A ladder of bounds on the lowest ¹Σ⁺, ³Σ⁺ and ³Π levels of OLi⁹⁺ at R = 1.25 bohr

Two electrons move in the continuum around fixed nuclei: O and Li are a distance R apart, where R = 1.25. In atomic units Ĥ = h₁ + h₂ + 1/r₁₂, with h = −∇²/2 − 8/r_O − 3/r_Li. Energies omit the nuclear repulsion, 24/1.25 = 19.2. The point group is C∞v, of whose rotations about the z axis only multiples of 45° are used to sort the states. In each of the sectors ¹Σ⁺ (totally symmetric), ³Σ⁺ and ³Π (transforming like x), the levels are E₀ ≤ E₁ ≤ …, with each multiplet counted once. Enclose E₀.

Bounds are rounded outwards (lower ones and ρ down, upper ones up). Percentage gaps come from the printed numbers.

The simplest bound unites the centres. With the hydrogen-like g_A = −∇²/2 − 11/r_A, h = (8/11)g_O + (3/11)g_Li, so dropping the repulsion and filling each g's shells gives at least −121 for singlets (1s²) and −75.625 for triplets (1s 2s). The states of h below −3.92 are counted by the eigenvalues above 1 of its Birman–Schwinger kernel. Expanding that in 1300 Sturmians, with a bound on the rest, shows that eigenvalue number 19 is at most 0.968, so there are only 18: 8×σ + 4×π + δ. Gaussian orbitals |i⟩ approximate those, and 3×π + 6×σ + δ more allow for correlation. Bounds on their residuals prove h ≥ Σ eᵢ|i⟩⟨i| − 3.92(1 − P), where P projects on all 32. These are the main ones used below, with their radius about the centre of charge, their mean inverse distance from each kind of centre (which shows where they sit) and their e:

orbital | √⟨r²⟩ | ⟨1/r_O⟩ | ⟨1/r_Li⟩ | e
1σ | 0.402 | 8.00 | 0.80 | −34.409
2σ | 0.746 | 1.47 | 2.04 | −11.992
1π | 0.731 | 2.01 | 0.79 | −10.310
3σ | 0.943 | 2.05 | 0.62 | −9.831
4σ | 0.91 | 1.48 | 2.37 | −9.338
2π | 1.2 | 0.98 | 1.08 | −6.324
5σ | 1.4 | 0.89 | 0.85 | −5.691
3π | 1.6 | 0.95 | 0.55 | −5.109
4π | 1.6 | 0.74 | 0.82 | −4.048

¹Σ⁺ has 14·15/2 (σ⊗σ) + 7·8/2 (π⊗π) + 2·3/2 (δ⊗δ) = 136 configurations. ³Σ⁺ has 14·13/2 (σ⊗σ) + 7·6/2 (π⊗π) + 2·1/2 (δ⊗δ) = 113 configurations. ³Π has 14·7 (σ⊗π) + 7·2 (π⊗δ) = 112 configurations. Without repulsion a configuration has its bare energy, the sum of its e. A state with an electron outside P is only known to lie above −34.409 − 3.92 = −38.329, a ceiling on every bound from these orbitals. Bazley's projection restores part of the repulsion: by Cauchy–Schwarz, 1/r₁₂ is at least the operator that is (Q r₁₂ Q)⁻¹ on a set Q of configurations and 0 elsewhere, so that replacement lowers every level.

Alone in Q, a configuration is lifted by 1/⟨r₁₂⟩, which is less than its true ⟨1/r₁₂⟩, while the others stay at their bare energies. The lowest few are:

sector | configuration | bare | ⟨r₁₂⟩ | bare + 1/⟨r₁₂⟩ | ⟨1/r₁₂⟩
¹Σ⁺ | (1σ)² | −34.409 − 34.409 = −68.818 | 0.2734 | −65.16 | 5.00
¹Σ⁺ | 1σ 2σ | −34.409 − 11.992 = −46.401 | 0.9163 | −45.31 | 1.47
¹Σ⁺ | 1σ 3σ | −34.409 − 9.831 = −44.240 | 0.6998 | −42.81 | 1.99
¹Σ⁺ | 1σ 4σ | −34.409 − 9.338 = −43.747 | 1.033 | −42.78 | 1.47
³Σ⁺ | 1σ 2σ | −34.409 − 11.992 = −46.401 | 0.9297 | −45.33 | 1.31
³Σ⁺ | 1σ 3σ | −34.409 − 9.831 = −44.240 | 0.7210 | −42.85 | 1.66
³Σ⁺ | 1σ 4σ | −34.409 − 9.338 = −43.747 | 1.048 | −42.79 | 1.27
³Σ⁺ | 1σ 5σ | −34.409 − 5.691 = −40.100 | 1.450 | −39.41 | 0.839
³Π | 1σ 1π | −34.409 − 10.310 = −44.719 | 0.6674 | −43.22 | 1.82
³Π | 1σ 2π | −34.409 − 6.324 = −40.733 | 1.259 | −39.94 | 0.957
³Π | 1σ 3π | −34.409 − 5.109 = −39.518 | 1.399 | −38.80 | 0.908
³Π | 1σ 4π | −34.409 − 4.048 = −38.457 | 1.663 | −37.86 | 0.734

With Q made of all configurations of the lowest orbitals (7.7 s in all), each sector's first two levels are bounded as follows:

orbitals | size of Q in ¹Σ⁺ | E₀ ≥ | E₁ ≥ | size of Q in ³Σ⁺ | E₀ ≥ | E₁ ≥ | size of Q in ³Π | E₀ ≥ | E₁ ≥
1 | 1 | −65.161 | −46.401 | 0 | −46.401 | −44.240 | 0 | −44.719 | −40.733
2 | 3 | −65.139 | −45.300 | 1 | −45.326 | −44.240 | 0 | −44.719 | −40.733
4 | 4 | −65.131 | −45.298 | 1 | −45.326 | −44.240 | 2 | −43.219 | −40.733
5 | 7 | −65.065 | −45.295 | 3 | −45.321 | −43.747 | 3 | −43.213 | −40.733
8 | 13 | −65.032 | −45.213 | 7 | −45.252 | −42.871 | 8 | −43.186 | −39.914
13 | 22 | −65.021 | −45.196 | 13 | −45.238 | −42.865 | 18 | −43.145 | −39.913
18 | 47 | −64.996 | −45.190 | 34 | −45.233 | −42.823 | 36 | −43.140 | −39.894
26 | 79 | −64.896 | −45.160 | 61 | −45.211 | −42.763 | 72 | −43.057 | −39.840
32 | 136 | −64.336 | −45.120 | 113 | −45.190 | −42.703 | 112 | −42.993 | −39.827

For a normalized ψ of K symmetrized correlated Gaussians, λ = ⟨Ĥ⟩ is an upper bound and r = (Ĥ − λ)ψ is the residual. If λ < ρ ≤ E₁, then (Ĥ − E₀)(Ĥ − ρ) ≥ 0, which gives Temple's E₀ ≥ λ − ‖r‖²/(ρ − λ). Even with half its kinetic energy, h is certified to stay above −72. So with T the electrons' kinetic energy and any s > 0, Ĥ + c ≥ (T + s)/2 for c = 144 + s/2. Dividing the product by Ĥ + c discounts the residual's short wavelengths, and gives the weighted bound E₀ ≥ λ − μ(ρ + c)/(ρ − λ) for a certified μ ≥ 2⟨r|(T + s)⁻¹|r⟩. Both norms are rounded up far enough to cover the rounding of λ.

¹Σ⁺ has ρ = −45.12, s = 50 and c = 169:

K | λ | ‖r‖² | μ | Temple's bound | weighted bound | seconds
1 | −58.144 | 2340 | 10.1 | −237.9 | −154.212 | 0.02
2 | −62.611 | 2050 | 2.79 | −179.9 | −82.372 | 0.03
4 | −63.640 | 1400 | 0.717 | −139.3 | −68.437 | 0.05
8 | −63.937 | 460 | 0.0632 | −88.4 | −64.354 | 0.1
16 | −63.9596 | 213 | 0.00527 | −75.3 | −63.9943 | 0.2
32 | −63.96166 | 69.3 | 0.000285 | −67.64 | −63.96354 | 0.9
64 | −63.9617761 | 26.1 | 1.37×10⁻⁵ | −65.35 | −63.9618662 | 2.4

In the last row ρ − λ = 18.8417761, so the weighted bound subtracts 1.37×10⁻⁵·123.88/18.8417761 ≤ 0.0000901.

³Σ⁺ has ρ = −42.71, s = 50 and c = 169:

K | λ | ‖r‖² | μ | Temple's bound | weighted bound | seconds
4 | −44.580 | 857 | 0.729 | −502.9 | −93.813 | 0.1
8 | −44.956 | 578 | 0.263 | −302.4 | −59.745 | 0.2
16 | −45.121 | 348 | 0.0925 | −189.5 | −49.967 | 0.4
32 | −45.166 | 162 | 0.0107 | −111.2 | −45.717 | 1
64 | −45.1715 | 51.9 | 0.000838 | −66.3 | −45.2145 | 1.8
128 | −45.17190 | 25.2 | 7.71×10⁻⁵ | −55.5 | −45.17586 | 5.6
256 | −45.171931 | 15.2 | 1.62×10⁻⁵ | −51.35 | −45.172763 | 21

In the last row ρ − λ = 2.461931, so the weighted bound subtracts 1.62×10⁻⁵·126.29/2.461931 ≤ 0.000832.

³Π has ρ = −39.83, s = 50 and c = 169 (its Gaussians also reach ³Φ, which Bazley's bound puts above −38.329):

K | λ | ‖r‖² | μ | Temple's bound | weighted bound | seconds
2 | −41.586 | 1160 | 2.06 | −702.2 | −193.119 | 0.06
4 | −42.614 | 836 | 0.617 | −343.0 | −71.242 | 0.1
8 | −42.912 | 459 | 0.100 | −191.9 | −47.104 | 0.3
16 | −42.960 | 210 | 0.0154 | −110.1 | −43.596 | 0.5
32 | −42.9677 | 75.4 | 0.00165 | −67.0 | −43.0357 | 1.2
64 | −42.96846 | 28.6 | 0.000226 | −52.09 | −42.97777 | 3.4
128 | −42.96852 | 20.4 | 6.97×10⁻⁵ | −49.47 | −42.97139 | 11

In the last row ρ − λ = 3.13852, so the weighted bound subtracts 6.97×10⁻⁵·129.17/3.13852 ≤ 0.00287.

Here are the lower bounds together. In brackets is each one's gap to the best upper bound, relative to the ionization energy (the ion's ground energy, from a separate trial function, less this level's upper bound: −34.402 + 63.961 = 29.559 for ¹Σ⁺, −34.402 + 45.171 = 10.769 for ³Σ⁺, −34.402 + 42.968 = 8.566 for ³Π).

method | ¹Σ⁺ | ³Σ⁺ | ³Π
united centres | −121 (193%) | −75.625 (283%) | −75.625 (381%)
bare | −68.818 (16%) | −46.401 (11%) | −44.719 (20%)
Bazley, one configuration | −65.161 (4.1%) | −45.326 (1.4%) | −43.221 (2.9%)
Bazley, 32 orbitals | −64.336 (1.3%) | −45.190 (0.17%) | −42.993 (0.29%)
Temple | −65.35 (4.7%) | −51.35 (57%) | −49.47 (76%)
weighted | −63.9618662 (0.00030%) | −45.172763 (0.0077%) | −42.97139 (0.034%)
E₀ ∈ | [−63.9618662, −63.9617761] | [−45.172763, −45.171931] | [−42.97139, −42.96852]

³Σ⁺ − ¹Σ⁺ is in [18.7890131, 18.7899352], and the first row whose bound on ³Σ⁺ proves that order is "bare". ³Π − ¹Σ⁺ is in [20.9903861, 20.9933462], and the first row whose bound on ³Π proves that order is "bare". Adding 19.2 for the centres puts ¹Σ⁺ above −44.762, at least 14.335 above separated ground-state O⁶⁺ + Li³⁺ (at most −(8 − 5/16)² ≤ −59.097, by a screened 1s² trial function). Adding 19.2 for the centres puts ³Σ⁺ above −25.973, at least 10.527 above separated ground-state O⁷⁺ + Li²⁺ (−32 − 9/2 = −36.5). The lowest triplet is ³Σ⁺, as the same methods give ³Π ≥ −42.97139, ³Δ ≥ −39.003 and at least −38.329 in every other sector. The last trial functions have these means, which are not bounds (Σ runs over the electrons, and equivalent centres are averaged):

state | kinetic energy | r₁₂ | 1/r₁₂ | Σ1/r_O | Σ1/r_Li
¹Σ⁺ | 59.140 | 0.290 | 4.687 | 15.372 | 1.603
³Σ⁺ | 37.069 | 1.04 | 1.134 | 9.229 | 3.180
³Π | 38.464 | 0.730 | 1.666 | 9.789 | 1.596